Order of two Bloch levels at Z in an orthorhombic lattice with space group P222

A particle in the infinite continuum has H = −∇² + V, with

V = 0.8 C₁ + 0.5 C₂ − 0.5 C₃ + 0.8 C₄
C₁ = cos x
C₂ = cos y
C₃ = cos y cos z
C₄ = sin x sin y sin z

The coordinates are the phases bᵢ·r of the cell's reciprocal basis, so ∇² = ∂x² + 1.5∂y² + 0.5∂z², with energies in units of ħ²b₁²/2m. Reciprocal vectors G = (h, j, l) have integer entries, and |G|² = h² + 1.5j² + 0.5l².

At Bloch vector k = (0, 0, 1/2), sector A is even under (x, y, z) → (−x, −y, z) and (−x, y, −z). Sector B is even under (−x, −y, z), and odd under (−x, y, −z). Bound their lowest levels, E_A and E_B, and Δ = E_B − E_A.

Bounds are rounded outwards (lower ones down, upper ones up). Percentages, and bounds on Δ for this V, come from the printed numbers.

Term by term V ≥ −(0.8×1 + 0.5×1 + 0.5×1 + 0.8×1) = −2.6, and subdividing the cell proves V ≥ v = −1.81.

Sector A has symmetrized waves of kinetic energy 0.125, 1.125, 1.125, …, of which eleven are needed.

function | kinetic energy t | mean square
f₁ = cos(z/2) | 0.125 | 1/2
f₂ = cos x cos(z/2) | 1.125 | 1/4
f₃ = cos y cos(z/2) | 1.625 | 1/4
f₄ = cos x cos y cos(z/2) | 2.625 | 1/8
f₅ = sin x sin y sin(z/2) | 2.625 | 1/8
f₆ = cos y cos(3z/2) | 2.625 | 1/4
f₇ = cos x cos y cos(3z/2) | 3.625 | 1/8
f₈ = sin x sin y sin(3z/2) | 3.625 | 1/8
f₉ = cos 2x cos(z/2) | 4.125 | 1/4
f₁₀ = sin 2x sin y sin(z/2) | 5.625 | 1/8
f₁₁ = sin 2x sin y sin(3z/2) | 6.625 | 1/8

C₁f₁ = f₂
C₂f₁ = f₃
C₃f₁ = (1/2) f₃ + (1/2) f₆
C₄f₁ = (1/2) f₅ + (1/2) f₈
Vf₁ = 0.8 f₂ + 0.25 f₃ + 0.4 f₅ − 0.25 f₆ + 0.4 f₈
C₁f₂ = (1/2) f₁ + (1/2) f₉
C₂f₂ = f₄
C₃f₂ = (1/2) f₄ + (1/2) f₇
C₄f₂ = (1/4) f₁₀ + (1/4) f₁₁
Vf₂ = 0.4 f₁ + 0.25 f₄ − 0.25 f₇ + 0.4 f₉ + 0.2 f₁₀ + 0.2 f₁₁

So f₁ has energy θ = 0.125, and squared couplings (after normalization) w₂ = 0.8²/2 = 0.32, w₃ = 0.25²/2 = 0.03125, w₅ = 0.4²/4 = 0.04, w₆ = 0.25²/2 = 0.03125 and w₈ = 0.4²/4 = 0.04. Orthogonal to f₁ and f₂, H ≥ t + v ≥ 1.125 − 1.81 = −0.685. So E = −0.69 is a lower bound if the Schur complement of H − E on f₁ and f₂ is nonnegative. Each other function lowers that by at most the product of its couplings over t + v − E, which leaves 1/2 × [[a, b], [b, c]], with
a = 0.815 − 0.03125/0.505 − 0.07125/1.505 − 0.04/2.505 ≥ 0.689
c = 0.9075 − 0.015625/1.505 − 0.015625/2.505 − 0.08/3.005 − 0.01/4.505 − 0.01/5.505 ≥ 0.86
b = 0.4
As a > 0 and ac ≥ b², E_A ≥ −0.69. From above, f₁ + u f₂ has energy (0.125 + 0.8 u + 0.5625 u²)/(1 + 0.5 u²), and u = −0.64 gives E_A ≤ −0.12.

Sector B starts at t = 0.125, 1.125, 1.125, …, of which eleven are needed.

function | t | mean square
g₁ = sin(z/2) | 0.125 | 1/2
g₂ = cos x sin(z/2) | 1.125 | 1/4
g₃ = cos y sin(z/2) | 1.625 | 1/4
g₄ = sin x sin y cos(z/2) | 2.625 | 1/8
g₅ = cos x cos y sin(z/2) | 2.625 | 1/8
g₆ = cos y sin(3z/2) | 2.625 | 1/4
g₇ = sin x sin y cos(3z/2) | 3.625 | 1/8
g₈ = cos x cos y sin(3z/2) | 3.625 | 1/8
g₉ = cos 2x sin(z/2) | 4.125 | 1/4
g₁₀ = sin 2x sin y cos(z/2) | 5.625 | 1/8
g₁₁ = sin 2x sin y cos(3z/2) | 6.625 | 1/8

C₁g₁ = g₂
C₂g₁ = g₃
C₃g₁ = −(1/2) g₃ + (1/2) g₆
C₄g₁ = (1/2) g₄ − (1/2) g₇
Vg₁ = 0.8 g₂ + 0.75 g₃ + 0.4 g₄ − 0.25 g₆ − 0.4 g₇
C₁g₂ = (1/2) g₁ + (1/2) g₉
C₂g₂ = g₅
C₃g₂ = −(1/2) g₅ + (1/2) g₈
C₄g₂ = (1/4) g₁₀ − (1/4) g₁₁
Vg₂ = 0.4 g₁ + 0.75 g₅ − 0.25 g₈ + 0.4 g₉ + 0.2 g₁₀ − 0.2 g₁₁

Here θ = 0.125, and w₂ = 0.8²/2 = 0.32, w₃ = 0.75²/2 = 0.28125, w₄ = 0.4²/4 = 0.04, w₆ = 0.25²/2 = 0.03125 and w₇ = 0.4²/4 = 0.04. Keeping g₁ and g₂, with E = −0.7 below 1.125 − 1.81:
a = 0.825 − 0.28125/0.515 − 0.07125/1.515 − 0.04/2.515 ≥ 0.215
c = 0.9125 − 0.140625/1.515 − 0.015625/2.515 − 0.08/3.015 − 0.01/4.515 − 0.01/5.515 ≥ 0.782
b = 0.4
As a > 0 and ac ≥ b², E_B ≥ −0.7. From above, g₁ + u g₂ has energy (0.125 + 0.8 u + 0.5625 u²)/(1 + 0.5 u²), and u = −0.64 gives E_B ≤ −0.12.

So far −0.58 ≤ Δ ≤ 0.57, which leaves the order open. Now let P project on a sector's n functions of least kinetic energy, listed above or not. Ritz's upper bound ignores the rest. Schur's lower bound keeps the couplings to them, but lowers V to −1.81 among them. Aronszajn's lowers W = V + 1.81 ≥ 0 to WP(PWP)⁻¹PW, and also bounds the second level, which Temple's inequality needs.

sector | n | Ritz (upper) | Schur | Aronszajn | Temple | (upper − best lower)/splitting | time
A | 1 | 0.13 | −1.00 | −0.85 | no bound | 667% | 4 ms
A | 3 | −0.12 | −0.40 | −0.35 | −2.16 | 157% | 4 ms
A | 8 | −0.174 | −0.210 | −0.208 | −0.270 | 23% | 4 ms
A | 19 | −0.1925 | −0.1945 | −0.1944 | −0.2040 | 1.3% | 4 ms
A | 44 | −0.193947 | −0.193989 | −0.193989 | −0.194396 | 0.029% | 7 ms
A | 99 | −0.19398220 | −0.19398245 | −0.19398245 | −0.19398682 | 0.00017% | 18 ms
B | 1 | 0.13 | −1.08 | −0.87 | no bound | 680% | 4 ms
B | 3 | −0.12 | −0.71 | −0.60 | −1.69 | 327% | 4 ms
B | 8 | −0.319 | −0.355 | −0.352 | −0.414 | 22% | 4 ms
B | 19 | −0.3369 | −0.3421 | −0.3419 | −0.3628 | 3.4% | 5 ms
B | 44 | −0.340875 | −0.340948 | −0.340946 | −0.341562 | 0.048% | 8 ms
B | 99 | −0.34093630 | −0.34093664 | −0.34093664 | −0.34094191 | 0.00023% | 21 ms

Hence −0.14695444 ≤ Δ ≤ −0.14695385, and B is lower. Among all the levels at this k (uncertified), E_A is band 2 and E_B is band 1.

First-order perturbation theory gives Δ = 0, missing the splitting. Second order gives 0.125 − 0.32/1 − 0.03125/1.5 − 0.07125/2.5 − 0.04/3.5 ≈ −0.256 for A, which is provably too low, by about 42% of |Δ|. For B it gives 0.125 − 0.32/1 − 0.28125/1.5 − 0.07125/2.5 − 0.04/3.5 ≈ −0.422, which is provably too low, by about 55% of |Δ|.

With λV in place of V, the two unrounded second-order sums predict Δ ≈ −0.1667 λ².

λ | predicted | certified Δ
−1 | −0.167 | [−0.147, −0.146]
0.25 | −0.0104 | [−0.0104, −0.0103]
0.5 | −0.0417 | [−0.0403, −0.0402]
1 | −0.167 | [−0.147, −0.146]
2 | −0.667 | [−0.449, −0.448]
4 | −2.67 | [−0.945, −0.944]